Where Temple's bound loses for ¹A₁, ³A₁ and ³B₂ in two electrons on charges 3/2, 3/2, 1 and 3/2 (60° rhombus, R = 1.5 bohr)

Two electrons move in the continuum around fixed point charges: X(1), X(2), X(3) and X(4) go round a rhombus of side R, whose angle at X(1) is 60°, where R = 1.5. In atomic units Ĥ = h₁ + h₂ + 1/r₁₂, with h = −∇²/2 − (3/2)/r_X(1) − (3/2)/r_X(2) − 1/r_X(3) − (3/2)/r_X(4). Energies omit the Coulomb energy among the centres, 2·(3/2)/1.5 + 3·(9/4)/1.5 + (3/2)/2.598 ≈ 7.077. The point group is C2v, with X(1) at (0, 0, 1.18), X(2) at (0, 0.75, −0.12), X(3) at (0, 0, −1.42) and X(4) at (0, −0.75, −0.12). In each of the sectors ¹A₁ (totally symmetric), ³A₁ and ³B₂ (transforming like y), the levels are E₀ ≤ E₁ ≤ …, with each multiplet counted once. How is a trial function's residual spread over kinetic energy, and what does weighting it gain?

Bounds are rounded outwards (lower ones and ρ down, upper ones up), and gaps and percentages come from the printed numbers. Gaps, w and w·m are rounded up, and shares of ‖r‖² down.

Certified lower bounds on the levels of h include −4.213 (1a₁), −3.094 (2a₁), −3.052 (1b₂), −2.208 (3a₁), −1.775 (4a₁) and −1.650 (2b₂). Their sums bound the levels of Ĥ, as the repulsion is positive. Bazley's projection, 1/r₁₂ ≥ (Q r₁₂ Q)⁻¹ with Q spanned by the pairs of 37 orbitals, restores part of it:

sector | some low configurations without repulsion | Bazley's E₀ ≥ | Bazley's E₁ ≥
¹A₁ | (1a₁)² −8.426, 1a₁ 2a₁ −7.307, 1a₁ 3a₁ −6.421 | −7.580 | −6.510
³A₁ | 1a₁ 2a₁ −7.307, 1a₁ 3a₁ −6.421, 1a₁ 4a₁ −5.988 | −6.735 | −5.887
³B₂ | 1a₁ 1b₂ −7.265, 2a₁ 1b₂ −6.146, 1a₁ 2b₂ −5.863 | −6.660 | −5.569

For a normalized ψ of K symmetrized correlated Gaussians, λ = ⟨Ĥ⟩ is an upper bound and r = (Ĥ − λ)ψ is the residual. If λ < ρ ≤ E₁, then (Ĥ − E₀)(Ĥ − ρ) ≥ 0, which gives Temple's E₀ ≥ λ − ‖r‖²/(ρ − λ). Even with half its kinetic energy, h is certified to stay above −5.4. So with T the electrons' kinetic energy and any s > 0, Ĥ + c ≥ (T + s)/2 for c = 10.8 + s/2. Dividing the product by Ĥ + c discounts the residual's short wavelengths, and gives the weighted bound E₀ ≥ λ − μ(ρ + c)/(ρ − λ) for a certified μ ≥ 2⟨r|(T + s)⁻¹|r⟩. Both norms are rounded up far enough to cover the rounding of λ.

Both norms come from m(t) = ⟨r|exp(−tT)|r⟩, in which kinetic energies above about 1/t are damped: ‖r‖² = m(0), and μ must be at least 2∫exp(−st)m(t)dt over t > 0. That integrand is convex, so trapezoids overestimate it, and any μ ≥ Σ w·m will do. The weight w is exp(−st) times the lengths of the intervals beside t, with 2/s for the unbounded one. Each sector's first table has m for several bases, and that sum for the largest, all rounded up. Its second compares some smaller bases' gaps with their error, estimated by the height δ of their λ above the best one.

¹A₁ has ρ = −6.51, s = 2 and c = 11.8:

t | m, K = 16 | m, K = 64 | m, K = 256 | w | w·m
0 | 1.39 | 0.319 | 0.0546 | 2.00×10⁻⁵ | 1.10×10⁻⁶
2×10⁻⁵ | not computed | not computed | 0.00284 | 0.000100 | 2.84×10⁻⁷
0.0001 | not computed | 0.0615 | 0.000975 | 0.000480 | 4.68×10⁻⁷
0.0005 | 0.574 | 0.0247 | 0.000328 | 0.00190 | 6.24×10⁻⁷
0.002 | 0.258 | 0.00953 | 0.000134 | 0.00947 | 1.27×10⁻⁶
0.01 | 0.0914 | 0.00275 | 4.49×10⁻⁵ | 0.0471 | 2.12×10⁻⁶
0.05 | 0.0222 | 0.000640 | 9.96×10⁻⁶ | 0.172 | 1.72×10⁻⁶
0.2 | 0.00392 | 9.43×10⁻⁵ | 1.34×10⁻⁶ | 0.637 | 8.54×10⁻⁷
1 | 0.000395 | 5.49×10⁻⁶ | 5.03×10⁻⁸ | 0.244 | 1.23×10⁻⁸

The sum is at most 8.46×10⁻⁶. With μ = 8.46×10⁻⁶ and λ = −7.5446203 the gap is 8.46×10⁻⁶·5.29/1.0346203 ≤ 0.0000433, against Temple's 0.0546/1.0346203 ≤ 0.0528. So E₀ ∈ [−7.5446636, −7.5446203].

K | λ | δ | ‖r‖² | μ | Temple gap/δ | weighted gap/δ
4 | −7.474 | 0.0706 | 3.15 | 0.136 | 46 | 11
8 | −7.517 | 0.0276 | 2.36 | 0.0557 | 85 | 11
16 | −7.5383 | 0.00632 | 1.39 | 0.0150 | 214 | 12
32 | −7.5432 | 0.00142 | 0.712 | 0.00359 | 485 | 13
64 | −7.54443 | 0.000190 | 0.319 | 0.000501 | 1623 | 13

³A₁ has ρ = −5.887, s = 2 and c = 11.8:

t | m, K = 16 | m, K = 64 | m, K = 256 | w | w·m
0 | 1.39 | 0.356 | 0.0676 | 2.00×10⁻⁵ | 1.36×10⁻⁶
2×10⁻⁵ | not computed | not computed | 0.00320 | 0.000100 | 3.20×10⁻⁷
0.0001 | not computed | 0.0715 | 0.00131 | 0.000480 | 6.29×10⁻⁷
0.0005 | 0.602 | 0.0227 | 0.000470 | 0.00190 | 8.93×10⁻⁷
0.002 | 0.270 | 0.0102 | 0.000178 | 0.00947 | 1.69×10⁻⁶
0.01 | 0.0895 | 0.00324 | 5.56×10⁻⁵ | 0.0471 | 2.62×10⁻⁶
0.05 | 0.0273 | 0.000767 | 1.24×10⁻⁵ | 0.172 | 2.14×10⁻⁶
0.2 | 0.00515 | 0.000106 | 1.85×10⁻⁶ | 0.637 | 1.18×10⁻⁶
1 | 0.000174 | 4.64×10⁻⁶ | 8.56×10⁻⁸ | 0.244 | 2.09×10⁻⁸

The sum is at most 1.09×10⁻⁵. With μ = 1.09×10⁻⁵ and λ = −6.7201274 the gap is 1.09×10⁻⁵·5.913/0.8331274 ≤ 0.0000774, against Temple's 0.0676/0.8331274 ≤ 0.0812. So E₀ ∈ [−6.7202048, −6.7201274].

K | λ | δ | ‖r‖² | μ | Temple gap/δ | weighted gap/δ
2 | −6.497 | 0.223 | 3.89 | 0.355 | 29 | 15
4 | −6.629 | 0.0911 | 3.34 | 0.165 | 49 | 14
8 | −6.692 | 0.0281 | 2.32 | 0.0574 | 103 | 15
32 | −6.7185 | 0.00163 | 0.697 | 0.00378 | 514 | 16
64 | −6.71990 | 0.000227 | 0.356 | 0.000563 | 1883 | 18

³B₂ has ρ = −5.569, s = 2 and c = 11.8:

t | m, K = 16 | m, K = 64 | m, K = 256 | w | w·m
0 | 1.28 | 0.255 | 0.0463 | 2.00×10⁻⁵ | 9.26×10⁻⁷
2×10⁻⁵ | not computed | not computed | 0.00178 | 0.000100 | 1.78×10⁻⁷
0.0001 | not computed | 0.0459 | 0.000747 | 0.000480 | 3.59×10⁻⁷
0.0005 | 0.431 | 0.0184 | 0.000338 | 0.00190 | 6.43×10⁻⁷
0.002 | 0.186 | 0.00628 | 0.000166 | 0.00947 | 1.58×10⁻⁶
0.01 | 0.0649 | 0.00200 | 5.92×10⁻⁵ | 0.0471 | 2.79×10⁻⁶
0.05 | 0.0162 | 0.000535 | 1.29×10⁻⁵ | 0.172 | 2.22×10⁻⁶
0.2 | 0.00303 | 8.10×10⁻⁵ | 1.76×10⁻⁶ | 0.637 | 1.13×10⁻⁶
1 | 0.000212 | 2.78×10⁻⁶ | 8.11×10⁻⁸ | 0.244 | 1.98×10⁻⁸

The sum is at most 9.85×10⁻⁶. With μ = 9.85×10⁻⁶ and λ = −6.6474813 the gap is 9.85×10⁻⁶·6.231/1.0784813 ≤ 0.0000570, against Temple's 0.0463/1.0784813 ≤ 0.0430. So E₀ ∈ [−6.6475383, −6.6474813].

K | λ | δ | ‖r‖² | μ | Temple gap/δ | weighted gap/δ
2 | −6.521 | 0.126 | 3.71 | 0.181 | 31 | 9.4
4 | −6.594 | 0.0535 | 2.60 | 0.0898 | 47 | 10
8 | −6.624 | 0.0235 | 2.25 | 0.0469 | 91 | 12
16 | −6.6425 | 0.00498 | 1.28 | 0.0111 | 239 | 13
64 | −6.64733 | 0.000151 | 0.255 | 0.000382 | 1566 | 15

At most 2.72 m(t) of ‖r‖² can lie at kinetic energies T < 1/t, so the rest lies higher. That share is shown for the largest basis, using a lower bound on its ‖r‖². The table also gives the factors by which the error and the two norms fall as K grows, and the enclosure's width relative to the ionization energy (the ion's ground energy, from a separate trial function, less this level's upper bound: −4.211 + 7.544 = 3.333 for ¹A₁, −4.211 + 6.720 = 2.509 for ³A₁, −4.211 + 6.647 = 2.436 for ³B₂).

sector | share of ‖r‖² | K | δ falls by | μ by | ‖r‖² by | width | seconds for the largest basis
¹A₁ | 1 − 2.72·0.00284/0.0545 ≥ 85% at T > 50000 | 16 → 64 | 33 | 30 | 4.4 | 0.0013% | 100
³A₁ | 1 − 2.72·0.00320/0.0675 ≥ 87% at T > 50000 | 8 → 64 | 124 | 102 | 6.5 | 0.0031% | 100
³B₂ | 1 − 2.72·0.00178/0.0462 ≥ 89% at T > 50000 | 8 → 64 | 156 | 123 | 8.8 | 0.0023% | 97